Ground state of 5 logarithmic charges on the real line beside 1 fixed charge

5 classical unit charges move on the real line, with the pair energy −ln|x − x′|. Each also has the energy U(x) = x²/2 − x − 5 ln|x|, from a displaced harmonic trap and a charge 5 fixed at 0. Find the lowest energy E₀, and how many charges lie on each side of 0.

Bounds, including the cost of any other n, are rounded outwards (lower ones down, upper ones up). Gaps come from the printed bounds.

With the order fixed, and the number n of charges left of 0, every term is convex, so the energy lies above its tangent plane and a stationary point is that sector's minimum. Following Stieltjes, let y = Π(x − x_i). The force on x_i from the other mobile charges is y″/(2y′), and must equal U′ = x − 1 − 5/x. So xy″ + (−2x² + 2x + 10)y′ vanishes at all 5 zeros of y, and is a multiple of y. The leading power fixes the factor as −10x + λ, with λ still free.

Moving −10xy to the left leaves a tridiagonal eigenvalue problem for λ:
1 ↦ 10x
x ↦ 8x² + 2x + 10
x² ↦ 6x³ + 4x² + 22x
x³ ↦ 4x⁴ + 6x³ + 36x²
x⁴ ↦ 2x⁵ + 8x⁴ + 52x³
x⁵ ↦ 10x⁵ + 70x⁴
The leading minors of λ minus this matrix, by the three-term recursion, are
λ
λ² − 2λ − 100
λ³ − 6λ² − 268λ + 400
λ⁴ − 12λ³ − 448λ² + 2440λ + 19200
λ⁵ − 20λ⁴ − 560λ³ + 7272λ² + 55424λ − 236800
λ⁶ − 30λ⁵ − 500λ⁴ + 14552λ³ + 45424λ² − 1132640λ − 320000

The last has 6 real roots. Each gives a y with a different n, as isolating its zeros in interval arithmetic shows, so every sector is covered. Σx and E use the unrounded zeros.
λ | Σx | zeros | n | E, at least
−19.652 | 14.826 | 1.483, 2.193, 2.909, 3.675, 4.566 | 0 | −18.2199
−9.999 | 9.999 | −2.138, 1.791, 2.593, 3.411, 4.343 | 1 | −20.447657
−0.28 | 5.14 | −2.564, −1.634, 2.169, 3.088, 4.081 | 2 | −19.0699
9.635 | 0.182 | −2.88, −2.032, −1.3, 2.642, 3.753 | 3 | −14.1857
19.852 | −4.926 | −3.145, −2.34, −1.669, −1.058, 3.287 | 4 | −5.7332
30.444 | −10.222 | −3.379, −2.603, −1.964, −1.398, −0.877 | 5 | 6.5020
Each sector attains its E, so −20.447657 ≤ E₀ ≤ −20.447656, with n = 1. Any other n costs at least 1.3 more. For n = 1, y ≈ x⁵ − 9.999x⁴ + 27.49x³ + 13.35x² − 147.1x + 147.1.

Cluster bounds, for comparison. Averaging over all subsets of m charges, E is 20/(m(m − 1)) times the mean energy of a subset in the weaker field tU, with t = (m − 1)/4. The same equation gives a subset's minimum. The last column is the gap per pair, relative to the unit coupling.
m | t | best positions | minimum | factor | lower bound | gap
2 | 1/4 | −2.111, 3.271 | −2.49391 | 10 | −24.940 | 45%
3 | 1/2 | −2.129, 2.324, 3.892 | −6.90648 | 10/3 | −23.022 | 26%
4 | 3/4 | −2.135, 1.976, 3.024, 4.175 | −12.91995 | 5/3 | −21.534 | 11%